Anticommutation bounds for the Γ model on a 12-site fragment of the honeycomb lattice

With Pauli matrices X, Y, Z on 12 sites, H is the sum of
−YᵢZⱼ − ZᵢYⱼ on i–j = 4–8, 5–9, 11–12
−XᵢZⱼ − ZᵢXⱼ on i–j = 1–3, 6–10, 7–8, 9–12
−XᵢYⱼ − YᵢXⱼ on i–j = 2–6, 3–7, 4–5, 8–11, 9–10
Bound its lowest eigenvalue E₀.

Bounds, including those on the stars' eigenvalues, are rounded outwards (lower ones down, upper ones up). Percentages come from the printed bounds.

The 24 terms alone give E₀ ≥ −24×1 = −24. If strings P anticommute in pairs, (Σ cP)² = Σ c². Split H into such groups, and add up their minima:
  −Y₄Z₈ − Z₇X₈ − Y₈X₁₁ ≥ −√3
  −Z₄Y₈ − X₇Z₈ − X₈Y₁₁ ≥ −√3
  −Y₅Z₉ − X₉Z₁₂ − Y₉X₁₀ ≥ −√3
  −Z₅Y₉ − Z₉X₁₂ − X₉Y₁₀ ≥ −√3
  −X₁Z₃ − X₃Y₇ ≥ −√2
  −Z₁X₃ − Y₃X₇ ≥ −√2
  −X₆Z₁₀ − X₂Y₆ ≥ −√2
  −Z₆X₁₀ − Y₂X₆ ≥ −√2
  the 4 terms left, one by one, ≥ −4
So E₀ ≥ −4×√3 − 4×1 − 4×√2 ≥ −16.586.

Halving some terms between two groups does better:
  −0.5Y₄Z₈ − Z₇X₈ − 0.5Y₈X₁₁ ≥ −√1.5
  −0.5Y₄Z₈ − X₄Y₅ ≥ −√1.25
  −Z₄Y₈ − X₇Z₈ − X₈Y₁₁ ≥ −√3
  −Y₅Z₉ − X₉Z₁₂ − Y₉X₁₀ ≥ −√3
  −0.5Z₅Y₉ − 0.5Z₉X₁₂ − X₉Y₁₀ ≥ −√1.5
  −0.5Z₅Y₉ − Y₄X₅ ≥ −√1.25
  −Y₁₁Z₁₂ − 0.5Z₉X₁₂ ≥ −√1.25
  −Z₁₁Y₁₂ − 0.5Y₈X₁₁ ≥ −√1.25
  −X₁Z₃ − X₃Y₇ ≥ −√2
  −Z₁X₃ − Y₃X₇ ≥ −√2
  −X₆Z₁₀ − X₂Y₆ ≥ −√2
  −Z₆X₁₀ − Y₂X₆ ≥ −√2
So E₀ ≥ −2×√1.5 − 4×√1.25 − 2×√3 − 4×√2 ≥ −16.043.

Or split H into stars, each with half of each of one site's bonds. Their lowest eigenvalues are at least −1 for {1,2}, −1.367 for {3…7,10,11,12} and −1.708 for {8,9}, so E₀ ≥ −16.352.

From above, take a stabilizer state with Y₁₁Z₁₂ = Z₁₁Y₁₂ = X₁Z₃ = Z₁X₃ = X₇Z₈ = Z₇X₈ = X₂Y₆ = Y₂X₆ = X₄Y₅ = Y₄X₅ = X₉Y₁₀ = Y₉X₁₀ = +1. The other 12 terms average 0, as each anticommutes with one of these (Y₄Z₈ with Z₇X₈, Z₄Y₈ with X₇Z₈, Y₅Z₉ with Y₄X₅, Z₅Y₉ with X₄Y₅, X₆Z₁₀ with X₂Y₆, Z₆X₁₀ with X₂Y₆, X₉Z₁₂ with Z₁₁Y₁₂, Z₉X₁₂ with Y₁₁Z₁₂, …). So E₀ ≤ −12×1 = −12.

A Lanczos vector on 4096 states certifies E₀ ≤ −14.28971. Relative to that upper bound, the groups are 12% off, the stars 14% and the stabilizer state 16%. A moment bound minimizes ⟨H⟩ requiring only ⟨O†O⟩ ≥ 0, for O in the span of 1 and:
  the 36 single Paulis (594 moments after symmetry, 0.1 s): no gain over −24
  the 24 terms, knowing only which anticommute (Lovász): E₀ ≥ −15.950, 12% off
  the terms, with their true products (258 moments): E₀ ≥ −15.950, 12% off
  + all strings on a site or bond (4806 moments, 28 s): E₀ ≥ −14.744, 3.2% off

Uncertified means of each type of term:
term | Lovász | last relaxation | a ground state
YZ | 0.622 | 0.624 | 0.578
ZY | 0.622 | 0.508 | 0.468
XZ | 0.655 | 0.636 | 0.618
ZX | 0.655 | 0.597 | 0.581
XY | 0.697 | 0.655 | 0.648
YX | 0.697 | 0.628 | 0.624